Free energy of a sixteen-vertex model on the square lattice

Each edge of the infinite square lattice is empty (0) or carries a bond (1). A vertex has Boltzmann weight 3 with no bond or one bond; 1 with two bonds in line, two bonds at a right angle, three bonds or four bonds. Bound κ = lim Z^(1/N), where Z sums these weights on a rectangle of N vertices, with the outgoing edges free. The free energy per vertex is −kT ln κ.

Bounds are rounded outwards (lower ones down, upper ones up), and the gaps between them come from the printed numbers.

Let λₙ and μₙ be the growth factors of Z per row on an open strip and on a cylinder, with rows of n vertices. Building Z column by column instead uses a matrix S that is symmetric, because the weights are mirror symmetric. Rayleigh's principle for S, with half of a strip as trial vector, gives κ^(n−m) ≥ λₙ/λₘ for even m < n, and tr Sⁿ gives κⁿ ≤ μₙ for even n (Calkin–Wilf).

Each growth factor is the top eigenvalue of a transfer matrix T, in which a row stands for the n edges that lead to the next. Rows equivalent under spatial symmetry form one class. Entry (i, j) sums the weights of all rows of class j that can follow one of class i.

With no vertices a row is one free edge, so λ₀ = 2.
Strip of 1, on 0, 1: T = [10 6; 6 4], so λ₁ = 7 + 3√5 ≈ 13.708.
Strip of 2, on 00, 01, 11: T = [52 64 20; 32 40 12; 20 24 8] has the characteristic factor x² − 100x + 80, so λ₂ = 50 + 22√5 ≈ 99.193.
Cylinder of 2, joined both ways round, on 00, 01, 11: T = [28 32 12; 16 22 6; 12 12 4] has the characteristic factor x³ − 54x² + 88x + 160, so μ₂ ≈ 52.257.
Strip of 3, on 000, 001, 010, 011, 101, 111: T = [268 328 172 216 100 68; 164 204 108 132 64 40; 172 216 100 120 68 36; 108 132 60 76 40 24; 100 128 68 80 40 24; 68 80 36 48 24 16] maps (21, 13, 13, 8, 8, 5) to (14996, 9268, 9404, 5812, 5728, 3592), so 9268/13 ≤ λ₃ ≤ 5812/8. Numerically, λ₃ ≈ 716.70.
Cylinder of 3, on 000, 001, 011, 111: T = [136 264 168 40; 88 164 104 20; 56 104 60 12; 40 60 36 8] maps (56, 35, 22, 14) to (21112, 13236, 8264, 5244), so 5244/14 ≤ μ₃ ≤ 13236/35. Numerically, μ₃ ≈ 377.22.
Strip of 4, on 0000, 0001, 0010, 0011, 0101, 0110, 0111, 1001, 1011, 1111: T = [1384 1696 1760 1104 1072 584 736 520 672 232; 848 1056 1088 664 680 368 448 328 416 136; 880 1088 1104 680 688 320 392 336 424 120; 552 664 680 440 408 192 248 200 264 80; 536 680 688 408 432 200 240 216 256 72; 584 736 640 384 400 200 240 232 240 72; 368 448 392 248 240 120 152 136 152 48; 520 656 672 400 432 232 272 208 256 80; 336 416 424 264 256 120 152 128 160 48; 232 272 240 160 144 72 96 80 96 32] maps (34, 21, 21, 13, 13, 13, 8, 13, 8, 5) to (174696, 107968, 109392, 67608, 67608, 68760, 42496, 66728, 41784, 26264), so 66728/13 ≤ λ₄ ≤ 42496/8. Numerically, λ₄ ≈ 5178.5.
Cylinder of 4, on 0000, 0001, 0011, 0101, 0111, 1111: T = [712 1792 1184 560 768 136; 448 1140 712 364 452 68; 296 712 440 216 264 40; 280 728 432 236 256 36; 192 452 264 128 156 24; 136 272 160 72 96 16] maps (13, 8, 5, 5, 3, 2) to (34888, 21816, 13696, 13644, 8588, 5424), so 34888/13 ≤ μ₄ ≤ 8588/3. Numerically, μ₄ ≈ 2725.7.

Each eigenvalue lies between a Rayleigh quotient and the largest ratio (Tv)ᵢ/vᵢ of a positive vector (Collatz–Wielandt), and what follows uses those enclosures unrounded, or the exact values. The table takes the best m, and gives the least gap so far in ln κ over the estimated entropy, Δ ≈ 1.15 per vertex.
n | m | κ ≥ | κ ≤ | gap/Δ | time
1 | 0 | 6.8541 | – | – | <0.01 s
2 | 0 | 7.0424 | 7.2290 | 2.3% | <0.01 s
3 | 2 | 7.2252 | – | 0.046% | <0.01 s
4 | 2 | 7.22536 | 7.22550 | 0.0017% | <0.01 s
5 | 4 | 7.2254961 | – | 4.7×10⁻⁵% | <0.01 s
6 | 4 | 7.22549627403 | 7.22549636368 | 1.1×10⁻⁶% | <0.01 s
7 | 6 | 7.22549636309 | – | 7.1×10⁻⁹% | <0.01 s

Parity matters here: λ₂/λ₁ = 7.236 exceeds κ and μ₃^(1/3) = 7.225458 is below κ. The trial vector may also weight the states 0, 1 along each side of the strip: (3, 2) lifts √(λ₂/λ₀) from 7.0424 to 7.2225, and (3, 2) lifts √(λ₄/λ₂) from 7.2253629 to 7.2254944.

Altogether 7.22549636309 ≤ κ ≤ 7.22549636368, so 1.977615932412 ≤ ln κ ≤ 1.977615932495. With all weights raised to the powers 1 ∓ 0.00002, μ₆ gives κ ≤ 7.22537717422 and κ ≤ 7.22561555615. As ln κ is convex in that power, chords to κ ≥ 7.22549636309 bound its slope, the mean log weight per vertex: 0.824786 ≤ ⟨ln w⟩ ≤ 0.824802. So the entropy has 1.152813 ≤ ln κ − ⟨ln w⟩ ≤ 1.152830.